30 + 4 + 1 unequal charges on the sphere S⁴ with the Coulomb repulsion 1/r

35 classical particles lie on the unit sphere in ℝ⁵: 30 of kind A with charge q = 1, 4 of kind B with charge q = 3 and 1 of kind C with charge q = 6. A pair at chord distance r has the energy qq′ times 1/r. Enclose the lowest total energy E₀.

Bounds are rounded outwards (lower ones down, upper ones up). Unless stated otherwise, gaps come from the printed bounds, and shares of the gap are rounded so that they add up.

With t = x·y = 1 − r²/2, two unit charges have f(t) = 1/(2 − 2t)^(1/2). The zonal polynomials of S⁴ are P₁ = t, P₂ = (5t² − 1)/4, P₃ = (7t³ − 3t)/4, P₄ = (21t⁴ − 14t² + 1)/8, … By the addition theorem, Σ_ij z_i z_j P_k(t_ij) ≥ 0 for any weights z.

First take z = q. Then any h = Σ c_k P_k ≤ f with c₁, c₂, … ≥ 0 gives E₀ ≥ [2304c₀ − 102h(1)]/2, as Σq = 48 and Σq² = 102. That is the Delsarte–Yudin problem for M = 384/17 ≈ 22.588 equal particles. If their low multipoles vanished, a particle's partners would have Σ t^j = M⟨t^j⟩ − 1, with the uniform average ⟨t^j⟩, that is −1, 3.5176, −1, 0.9361, −1, … The best h of degree m touches f at the nodes t of their Gauss or Radau rule, with weights w, and proves 51 Σ w f. The table uses the unrounded t and w.
m | t (w) | f(t) | lower bound
1 | −0.046 (21.59) | 0.6913 | 761.0
2 | −1 (3.24), 0.122 (18.34) | 0.5000, 0.7548 | 788.8
3 | −0.528 (8.83), 0.287 (12.76) | 0.5720, 0.8376 | 802.56
4 | −1 (0.39), −0.471 (9.09), 0.303 (12.11) | 0.5000, 0.5829, 0.8470 | 803.30

A single h touches f at the same t for all pairs, whatever their charges. Instead give pairs of the kinds a and b their own h_ab = c_ab + Σ G_k[a, b] P_k ≤ f. If the matrices G_k are positive semidefinite, each multipole term T_k = ½ Σ_ij q_i q_j G_k[a_i, a_j] P_k(t_ij) is nonnegative, and E is a constant plus Σ_pairs qq′(f − h_ab) + Σ T_k. A certificate of degree 3, checked in interval arithmetic, is
h_AA = 0.76912 + 0.4691 P₁ + 0.2914 P₂ + 0.1569 P₃
h_AB = 0.76586 + 0.4416 P₁ + 0.2487 P₂ + 0.1071 P₃
h_AC = 0.75663 + 0.4029 P₁ + 0.1988 P₂ + 0.0603 P₃
h_BB = 0.75948 + 0.4158 P₁ + 0.2123 P₂ + 0.0732 P₃
h_BC = 0.74933 + 0.3793 P₁ + 0.1697 P₂ + 0.0412 P₃
The lone C has no pair of its own, and G_k[C, C] = 0.3461, 0.1357, 0.0232. The G_k pass an exact positivity test, with determinants 2.2×10⁻⁹, 6.5×10⁻¹⁰, 1.3×10⁻¹⁰. The constant is qq′c_ab for each pair, less ½q² Σ_k G_k[a, a] for each particle:
E₀ ≥ 435 × 0.76912 + 360 × 0.76586 + 180 × 0.75663 + 54 × 0.75948 + 72 × 0.74933 − 15 × 0.9174 − 18 × 0.7013 − 18 × 0.505 = 805.95948.

Semidefinite programs give the best certificates. The middle columns are the dual optimum's nearest shell with at least 0.05 partners, as t (partners), and are uncertified.
degree | A around A | A around B | A around C | B around B | B around C | lower bound | seconds
1 | 0.001 (29) | −0.042 (30) | −0.111 (30) | −0.087 (3) | −0.159 (4) | 761.8 | 0.1
2 | 0.199 (24.89) | 0.127 (24.1) | 0.01 (25.39) | 0.049 (3) | −0.077 (4) | 790.2 | 0.1
3 | 0.423 (15.04) | 0.283 (17.58) | 0.068 (27.86) | 0.136 (3) | −0.064 (1.51) | 805.98 | 0.2
4 | 0.485 (12.28) | 0.291 (18.37) | 0.144 (18.62) | 0.128 (1.44) | −0.026 (4) | 808.68 | 0.3
6 | 0.505 (11.41) | 0.331 (14.22) | 0.167 (16.96) | 0.154 (2.42) | −0.004 (4) | 809.684 | 0.4
10 | 0.508 (11.26) | 0.329 (14.18) | 0.168 (16.96) | 0.152 (2.51) | −0.005 (4) | 809.702 | 0.7
18 | 0.508 (11.26) | 0.329 (14.18) | 0.168 (16.96) | 0.152 (2.51) | −0.005 (4) | 809.702 | 1.2

The best of 800 numerical descents has its nearest pairs in these ranges (up to four in a row).
pairs | t (partners) | energy of all such pairs
A around A | 0.6 to 0.24 (11.13), 0.18 (0.27), 0.07 to 0.04 (0.53), −0.03 to −0.04 (2.13) | 333.377
A around B | 0.38 to 0.33 (11), 0.25 to 0.23 (5), 0.1 (2), −0.34 to −0.38 (9) | 268.722
A around C | 0.22 to 0.21 (12), 0.15 (4), −0.47 (8), −0.58 (4) | 123.415
B around B | 0.18 (1), −0.59 (2) | 34.244
B around C | −0.02 (4) | 50.452
So 809.702 ≤ E₀ ≤ 810.210. Relative to the correlation energy (the 70.59 saved over random positions), the gap is 9.8% with a single h of degree 4, and with matrices 69% at degree 1, 28% at 2, 6.0% at 3, 2.2% at 4, 0.75% at 6, 0.72% at 10 and 0.72% at 18.

From unrounded values, the last gap comes from f − h on AA pairs (27%), f − h on AB pairs (20%), T₆ (12%), T₄ (11%) and other terms, each no larger (30% in all). In the degree-18 certificate, the top eigenvectors of G₁, G₂, …, times the charges, weight a C 4.93, 3.39, 1.43, −0.54, −1.73 times as much as an A, against the charge ratio 6.